Order of two Bloch levels at Z in an orthorhombic lattice with space group P2₁2₁2

A particle in the infinite continuum has H = −∇² + V, with

V = −0.2 C₁ + 0.4 C₂ − 0.4 C₃ − 0.3 C₄
C₁ = cos z
C₂ = cos x cos y
C₃ = cos x sin z
C₄ = sin 2x sin y

The coordinates are the phases bᵢ·r of the cell's reciprocal basis, so ∇² = ∂x² + 1.5∂y² + 2∂z², with energies in units of ħ²b₁²/2m. Reciprocal vectors G = (h, j, l) have integer entries, and |G|² = h² + 1.5j² + 2l².

At Bloch vector k = (0, 0, 1/2), sector A is even under (x, y, z) → (−x, −y, z) and (−x + π, y + π, −z). Sector B is even under (−x, −y, z), and odd under (−x + π, y + π, −z). Bound their lowest levels, E_A and E_B, and Δ = E_B − E_A.

Bounds are rounded outwards (lower ones down, upper ones up). Percentages, and bounds on Δ for this V, come from the printed numbers.

Term by term V ≥ −(0.2×1 + 0.4×1 + 0.4×1 + 0.3×1) = −1.3, and subdividing the cell proves V ≥ v = −0.85.

Sector A has symmetrized waves of kinetic energy 0.5, 1.5, 2, …, of which twelve are needed.

function | kinetic energy t | mean square
f₁ = cos(z/2) | 0.5 | 1/2
f₂ = cos x sin(z/2) | 1.5 | 1/4
f₃ = cos y sin(z/2) | 2 | 1/4
f₄ = cos x cos y cos(z/2) | 3 | 1/8
f₅ = sin x sin y sin(z/2) | 3 | 1/8
f₆ = cos 2x cos(z/2) | 4.5 | 1/4
f₇ = cos(3z/2) | 4.5 | 1/2
f₈ = cos x sin(3z/2) | 5.5 | 1/4
f₉ = sin 2x sin y cos(z/2) | 6 | 1/8
f₁₀ = cos 2x cos y sin(z/2) | 6 | 1/8
f₁₁ = cos 2x cos(3z/2) | 8.5 | 1/4
f₁₂ = sin 3x sin y sin(z/2) | 11 | 1/8

C₁f₁ = (1/2) f₁ + (1/2) f₇
C₂f₁ = f₄
C₃f₁ = (1/2) f₂ + (1/2) f₈
C₄f₁ = f₉
Vf₁ = −0.1 f₁ − 0.2 f₂ + 0.4 f₄ − 0.1 f₇ − 0.2 f₈ − 0.3 f₉
C₁f₂ = −(1/2) f₂ + (1/2) f₈
C₂f₂ = (1/2) f₃ + (1/2) f₁₀
C₃f₂ = (1/4) f₁ + (1/4) f₆ − (1/4) f₇ − (1/4) f₁₁
C₄f₂ = (1/2) f₅ + (1/2) f₁₂
Vf₂ = −0.1 f₁ + 0.1 f₂ + 0.2 f₃ − 0.15 f₅ − 0.1 f₆ + 0.1 f₇ − 0.1 f₈ + 0.2 f₁₀ + 0.1 f₁₁ − 0.15 f₁₂

So f₁ has energy θ = 0.5 − 0.1 = 0.4, and squared couplings (after normalization) w₂ = 0.2²/2 = 0.02, w₄ = 0.4²/4 = 0.04, w₇ = 0.1² = 0.01, w₈ = 0.2²/2 = 0.02 and w₉ = 0.3²/4 = 0.0225. Orthogonal to f₁ and f₂, H ≥ t + v ≥ 2 − 0.85 = 1.15. So E = 0.3486 is a lower bound if the Schur complement of H − E on f₁ and f₂ is nonnegative. Each other function lowers that by at most the product of its couplings over t + v − E, which leaves 1/2 × [[a, b], [b, c]], with
a = 0.0514 − 0.04/1.8014 − 0.01/3.3014 − 0.02/4.3014 − 0.0225/4.8014 ≥ 0.01683
c = 0.6257 − 0.02/0.8014 − 0.005625/1.8014 − 0.015/3.3014 − 0.005/4.3014 − 0.01/4.8014 − 0.005/7.3014 − 0.005625/9.8014 ≥ 0.58857
|b| = |−0.1 + 0.01/3.3014 − 0.01/4.3014| ≤ 0.0993
As a > 0 and ac ≥ b², E_A ≥ 0.3486. From above, f₁ + u f₂ has energy (0.4 − 0.2 u + 0.8 u²)/(1 + 0.5 u²), and u = 0.16 gives E_A ≤ 0.3836.

Sector B starts at t = 0.5, 1.5, 2, …, of which twelve are needed.

function | t | mean square
g₁ = sin(z/2) | 0.5 | 1/2
g₂ = cos x cos(z/2) | 1.5 | 1/4
g₃ = cos y cos(z/2) | 2 | 1/4
g₄ = sin x sin y cos(z/2) | 3 | 1/8
g₅ = cos x cos y sin(z/2) | 3 | 1/8
g₆ = cos 2x sin(z/2) | 4.5 | 1/4
g₇ = sin(3z/2) | 4.5 | 1/2
g₈ = cos x cos(3z/2) | 5.5 | 1/4
g₉ = cos 2x cos y cos(z/2) | 6 | 1/8
g₁₀ = sin 2x sin y sin(z/2) | 6 | 1/8
g₁₁ = cos 2x sin(3z/2) | 8.5 | 1/4
g₁₂ = sin 3x sin y cos(z/2) | 11 | 1/8

C₁g₁ = −(1/2) g₁ + (1/2) g₇
C₂g₁ = g₅
C₃g₁ = (1/2) g₂ − (1/2) g₈
C₄g₁ = g₁₀
Vg₁ = 0.1 g₁ − 0.2 g₂ + 0.4 g₅ − 0.1 g₇ + 0.2 g₈ − 0.3 g₁₀
C₁g₂ = (1/2) g₂ + (1/2) g₈
C₂g₂ = (1/2) g₃ + (1/2) g₉
C₃g₂ = (1/4) g₁ + (1/4) g₆ + (1/4) g₇ + (1/4) g₁₁
C₄g₂ = (1/2) g₄ + (1/2) g₁₂
Vg₂ = −0.1 g₁ − 0.1 g₂ + 0.2 g₃ − 0.15 g₄ − 0.1 g₆ − 0.1 g₇ − 0.1 g₈ + 0.2 g₉ − 0.1 g₁₁ − 0.15 g₁₂

Here θ = 0.5 + 0.1 = 0.6, and w₂ = 0.2²/2 = 0.02, w₅ = 0.4²/4 = 0.04, w₇ = 0.1² = 0.01, w₈ = 0.2²/2 = 0.02 and w₁₀ = 0.3²/4 = 0.0225. Keeping g₁ and g₂, with E = 0.535 below 2 − 0.85:
a = 0.065 − 0.04/1.615 − 0.01/3.115 − 0.02/4.115 − 0.0225/4.615 ≥ 0.0272
c = 0.4325 − 0.02/0.615 − 0.005625/1.615 − 0.015/3.115 − 0.005/4.115 − 0.01/4.615 − 0.005/7.115 − 0.005625/9.615 ≥ 0.387
|b| = |−0.1 − 0.01/3.115 + 0.01/4.115| ≤ 0.1008
As a > 0 and ac ≥ b², E_B ≥ 0.535. From above, g₁ + u g₂ has energy (0.6 − 0.2 u + 0.7 u²)/(1 + 0.5 u²), and u = 0.24 gives E_B ≤ 0.576.

So far 0.1514 ≤ Δ ≤ 0.2274, which already puts A lower. Now let P project on a sector's n functions of least kinetic energy, listed above or not. Ritz's upper bound ignores the rest. Schur's lower bound keeps the couplings to them, but lowers V to −0.85 among them. Aronszajn's lowers W = V + 0.85 ≥ 0 to WP(PWP)⁻¹PW, and also bounds the second level, which Temple's inequality needs.

sector | n | Ritz (upper) | Schur | Aronszajn | Temple | (upper − best lower)/splitting | time
A | 1 | 0.400 | 0.307 | 0.316 | 0.053 | 44% | 4 ms
A | 3 | 0.384 | 0.348 | 0.350 | 0.300 | 18% | 3 ms
A | 7 | 0.366 | 0.355 | 0.355 | 0.324 | 5.8% | 4 ms
A | 16 | 0.356746 | 0.356664 | 0.356665 | 0.356076 | 0.042% | 5 ms
A | 40 | 0.3566780 | 0.3566711 | 0.3566711 | 0.3565919 | 0.0036% | 9 ms
A | 90 | 0.35667148 | 0.35667147 | 0.35667147 | 0.35667143 | 5.2×10⁻⁶% | 23 ms
B | 1 | 0.60 | 0.45 | 0.47 | −0.10 | 68% | 4 ms
B | 3 | 0.575 | 0.535 | 0.538 | 0.449 | 19% | 6 ms
B | 7 | 0.5548 | 0.5459 | 0.5460 | 0.5040 | 4.6% | 4 ms
B | 16 | 0.54750 | 0.54735 | 0.54735 | 0.54588 | 0.079% | 6 ms
B | 40 | 0.5473696 | 0.5473628 | 0.5473628 | 0.5472455 | 0.0036% | 9 ms
B | 90 | 0.54736326 | 0.54736325 | 0.54736325 | 0.54736317 | 5.2×10⁻⁶% | 22 ms

Hence 0.19069177 ≤ Δ ≤ 0.19069179, and A is lower. Among all the levels at this k (uncertified), E_A is band 1 and E_B is band 2.

First-order perturbation theory gives Δ = 0.2. Second order gives 0.4 − 0.02/1 − 0.04/2.5 − 0.01/4 − 0.02/5 − 0.0225/5.5 ≈ 0.3534 for A, which is provably too low, by about 1.7% of |Δ|. For B it gives 0.6 − 0.02/1 − 0.04/2.5 − 0.01/4 − 0.02/5 − 0.0225/5.5 ≈ 0.5534, which is provably too high, by about 3.2% of |Δ|.

By Hellmann–Feynman, ⟨C⟩ is a level's slope in that term's amplitude. The means in the converged states are uncertified, and the last column is proved.

term | mean in f₁ | in state A | in g₁ | in state B | Δ without the term
C₁ | 1/2 | 0.51 | −1/2 | −0.44 | [−0.000001, 0.000001]
C₂ | 0 | −0.08 | 0 | −0.09 | [0.191, 0.192]
C₃ | 0 | 0.10 | 0 | 0.15 | [0.199, 0.200]
C₄ | 0 | 0.03 | 0 | 0.03 | [0.190, 0.191]